A particle in a polyiamond of 42 triangles

·· ·· ▲A ▼B ▲C ▼D ▲E ▼F ▲G ▼H ··
▼I ▲J ▼K ▲L ▼M ▲N ▼O ▲P ▼Q ▲R ··
·· ▼S ▲T ▼U ▲V ▼W ▲X ▼Y ▲Z ▼a ▲b
▼c ▲d ▼e ▲f ▼g ▲h ▼i ▲j ▼k ▲l ··
·· ·· ·· ▼m ·· ▼n ▲o ▼p ·· ·· ··

These equilateral triangles of side 1 are joined along their common edges. Bound the lowest eigenvalue λ₁ of the continuum −∇² with hard walls. Where is the particle?

Bounds are rounded outwards (lower ones down, upper ones up), and the tabulated levels μ are rounded down. Gaps come from the printed bounds.

The area is 21√3/2, so Faber–Krahn gives λ₁ ≥ 0.9990. Along the three lattice directions, chord lengths ℓ are at most (5, 5, 5) in N, V, W, X, g, h and i; (5, 5, 4) in L, M, O, P, U, Y, f and j; (5, 4, 4) in C, E, T, Z, e and k. Each chord costs at least π²/ℓ², |∇ψ|² is 2/3 of the three squared derivatives' sum, and no triangle, listed or not, has a smaller Σ1/ℓ² than the first, so λ₁ ≥ (2π²/3)(1/25 + 1/25 + 1/25) ≥ 0.7895.

Crouzeix–Raviart functions are linear on each triangle and match only at edge midpoints. Their lowest level μ obeys μu = 16u − 4s, where s sums u over the other edges of an edge's two triangles. By Collatz–Wielandt, the largest s/u for any positive u on the 52 inner edges bounds μ from below:

edge | u | s | s/u ≤
AB | 12 | 22 + 23 = 45 | 3.750
AK | 22 | 12 + 26 + 44 = 82 | 3.728
BC | 23 | 12 + 26 + 47 = 85 | 3.696
CD | 26 | 23 + 47 + 27 = 97 | 3.731
CM | 47 | 23 + 26 + 58 + 67 = 174 | 3.703
DE | 27 | 26 + 26 + 49 = 101 | 3.741
EF | 26 | 27 + 49 + 18 = 94 | 3.616
EO | 49 | 27 + 26 + 68 + 61 = 182 | 3.715
FG | 18 | 26 + 13 + 28 = 67 | 3.723
GH | 13 | 18 + 28 = 46 | 3.539
GQ | 28 | 18 + 13 + 48 + 26 = 105 | 3.750
IJ | 12 | 26 + 18 = 44 | 3.667
JK | 26 | 22 + 12 + 18 + 44 = 96 | 3.693
JS | 18 | 12 + 26 + 28 = 66 | 3.667
KL | 44 | 22 + 26 + 58 + 59 = 165 | 3.750
LM | 58 | 47 + 44 + 59 + 67 = 217 | 3.742
LU | 59 | 44 + 58 + 51 + 68 = 221 | 3.746
MN | 67 | 47 + 58 + 68 + 78 = 251 | 3.747
NO | 68 | 49 + 67 + 78 + 61 = 255 | 3.750
NW | 78 | 67 + 68 + 78 + 79 = 292 | 3.744
OP | 61 | 49 + 68 + 48 + 63 = 228 | 3.738
PQ | 48 | 28 + 61 + 63 + 26 = 178 | 3.709
PY | 63 | 61 + 48 + 71 + 56 = 236 | 3.747
QR | 26 | 28 + 48 + 21 = 97 | 3.731
Ra | 21 | 26 + 36 + 16 = 78 | 3.715
ST | 28 | 18 + 51 + 36 = 105 | 3.750
TU | 51 | 59 + 28 + 36 + 68 = 191 | 3.746
Te | 36 | 28 + 51 + 21 + 34 = 134 | 3.723
UV | 68 | 59 + 51 + 78 + 66 = 254 | 3.736
VW | 78 | 78 + 68 + 66 + 79 = 291 | 3.731
Vg | 66 | 68 + 78 + 47 + 54 = 247 | 3.743
WX | 79 | 78 + 78 + 71 + 68 = 295 | 3.735
XY | 71 | 63 + 79 + 68 + 56 = 266 | 3.747
Xi | 68 | 79 + 71 + 55 + 50 = 255 | 3.750
YZ | 56 | 63 + 71 + 36 + 40 = 210 | 3.750
Za | 36 | 21 + 56 + 40 + 16 = 133 | 3.695
Zk | 40 | 56 + 36 + 37 + 21 = 150 | 3.750
ab | 16 | 21 + 36 = 57 | 3.563
cd | 6 | 21 | 3.500
de | 21 | 36 + 6 + 34 = 76 | 3.620
ef | 34 | 36 + 21 + 47 + 22 = 126 | 3.706
fg | 47 | 66 + 34 + 22 + 54 = 176 | 3.745
fm | 22 | 34 + 47 = 81 | 3.682
gh | 54 | 66 + 47 + 55 + 33 = 201 | 3.723
hi | 55 | 68 + 54 + 33 + 50 = 205 | 3.728
hn | 33 | 54 + 55 + 12 = 121 | 3.667
ij | 50 | 68 + 55 + 37 + 27 = 187 | 3.740
jk | 37 | 40 + 50 + 27 + 21 = 138 | 3.730
jp | 27 | 50 + 37 + 11 = 98 | 3.630
kl | 21 | 40 + 37 = 77 | 3.667
no | 12 | 33 + 11 = 44 | 3.667
op | 11 | 27 + 12 = 39 | 3.546

So μ ≥ 16 − 4×15/4 = 1, from AB, GQ, KL, NO, ST, Xi, YZ and Zk. Liu's bound 1/λ₁ ≤ 1/μ + (0.1893h)² allows for what such functions miss on triangles of side h. With h = 1 it gives λ₁ ≥ 0.9654. From above, take a continuous piecewise linear ψ with these values on the lattice with h = 1/2, where dots lie on the wall:

             ·   ·   ·   ·   ·   ·   ·   ·   ·
           ·   4   6   7   7   6   4   2   ·
 ·   ·   ·   5   9  12  13  12  10   6   ·
   ·   2   5  10  14  17  17  15  11   5   ·
     ·   4   9  14  17  19  18  15  10   4   ·
       ·   5  11  15  18  18  16  12   6   2   ·
 ·   ·   ·   6  11  14  16  15  12   7   ·   ·   ·
   ·   0   2   5   7  10  11  10   7   2   ·
     ·   ·   ·   2   ·   5   7   5   ·   ·   ·
               ·   ·   ·   3   3   ·
                 ·       ·   ·   ·

With Σψ² = 6846 and Σψψ′ = 18960 over neighbouring pairs, λ₁ ≤ 32(20538 − 18960)/(20538 + 18960) ≤ 1.279. On finer meshes, the same two methods give:

h | edges | μ | lower | upper | gap/upper | time
1/2 | 230 | 1.150 | 1.138 | 1.267 | 10% | 10 ms
1/4 | 964 | 1.1806 | 1.177 | 1.225 | 3.9% | 20 ms
1/8 | 3944 | 1.192 | 1.191 | 1.210 | 1.6% | 60 ms
1/16 | 15952 | 1.19711 | 1.1969 | 1.2040 | 0.59% | 0.8 s (also bounding λ₂ to λ₅)

Given λ₂ ≥ 2.71 from the last mesh, Lehmann–Goerisch with 3353 quartic functions narrows this to 1.200385 ≤ λ₁ ≤ 1.200414.

From the largest down, the probabilities in the best trial state, and in brackets those of the Crouzeix–Raviart eigenvector at h = 1 (both uncertified), are W 9.8% (9.1%), N 8.6% (7.5%), X 8.1% (7.8%), V 7.4% (7.4%), Y 6.1% (5.9%), O 6.0% (5.2%), M 5.7% (4.9%), U 5.3% (5.3%), P 5.3% (4.8%), L 4.8% (4.3%), i 4.6% (4.9%), g 3.6% (4.5%) and the other 30 together 24.7% (28.4%).